Stability against breakup of charges (+3, −1, −1, −1) of masses (1, 1, 1, 1)

Four point charges move in continuous three-dimensional space, with H = Σ pᵢ²/2mᵢ + Σᵢ<ⱼ qᵢqⱼ/rᵢⱼ and ħ = 1. Particles 1 to 4 have charges +3, −1, −1, −1 and masses 1, 1, 1, 1. E is the bottom of the spectrum, at zero total momentum. No exclusion principle is imposed, as if identical particles were bosons or all had different internal states. Labels such as 12 name groups of particles. Is there a bound state, and by how much?

All bounds are rounded outwards (lower ones down, upper ones up). Percentages come from the printed numbers and, except the first trial function's, are rounded down.

By the HVZ theorem the continuum starts at the lowest breakup into two fragments. A trial energy proves binding only against lower bounds on those. A fragment with no attraction counts as 0, and a pair with attraction −g/r and ν = 1/mᵢ + 1/mⱼ has −g²/(2ν). Triples are bounded below by a verified local energy (Barta) or by their pairs. Upper bounds come from Gaussians or from their own breakups. Rounded outwards:
12, 13, 14: g = 3, ν = 2, energy −2.25
123, 124, 134: [−3.7408, −3.7350], at least 66% below its pair 12

The breakups, up to symmetry, are:
fragments | their charges | energy
123 + 4 | +1, −1 | [−3.7408, −3.7350]
12 + 34 | +2, −2 | −2.25
234 + 1 | −3, +3 | 0
The lowest is 123 + 4. If the lowest breakup has oppositely charged fragments, their 1/r tail binds them. Here every breakup is of that type. So the system is bound whatever a trial function gives.

A first trial function is exp(−Σ aᵢⱼrᵢⱼ²), with a₁₂ = a₁₃ = a₁₄ = 0.37 and the rest zero. Its kinetic energy is (3/2)Σaν ≈ (3/2)(3 × 0.37 × 2) ≈ 3.33. Each ⟨1/r⟩ is √(8/(πΩ)), where Ω is the pair's resistance in a network of conductances aᵢⱼ: Ω₁₂ = Ω₁₃ = Ω₁₄ = 2.703, Ω₂₃ = Ω₂₄ = Ω₃₄ = 5.405. The potential energy is −9 × 0.9706 + 3 × 0.6864 ≈ −6.68. The total, about −3.35, is 10% short of −3.7408.

Sums of such Gaussians, symmetrized and with every aᵢⱼ locally optimized as a random search adds terms, under a growing cap on their widths, give in ball arithmetic the upper bounds U. Margins are relative, and rounded down.
Gaussians | U | margin below −3.7408 | below −3.7350 (no proof) | seconds
1 | −4.06 | 8.53% | 8.70% | 0.02
3 | −4.43 | 18.4% | 18.6% | 0.08
8 | −4.47 | 19.4% | 19.6% | 0.3
20 | −4.4851 | 19.8% | 20.0% | 1.2
60 | −4.4858 | 19.9% | 20.1% | 3.5
200 | −4.4858 | 19.9% | 20.1% | 20

U first passes −3.7408 with one Gaussian. The system is bound, by at least 0.745. A separate splitting of H into triples gives E ≥ −4.590, so the binding energy is at most 0.855.

In the last trial state (⟨1/r⟩ is rounded so as to raise the energy, and ⟨r⟩ is uncertified):
pairs | qᵢqⱼ | ⟨1/r⟩ | ⟨r⟩ | ⟨r⟩ of the pair alone
12, 13, 14 | −3 | 1.2577 | 1.25 | 1.00
23, 24, 34 | +1 | 0.78273 | 1.72 | –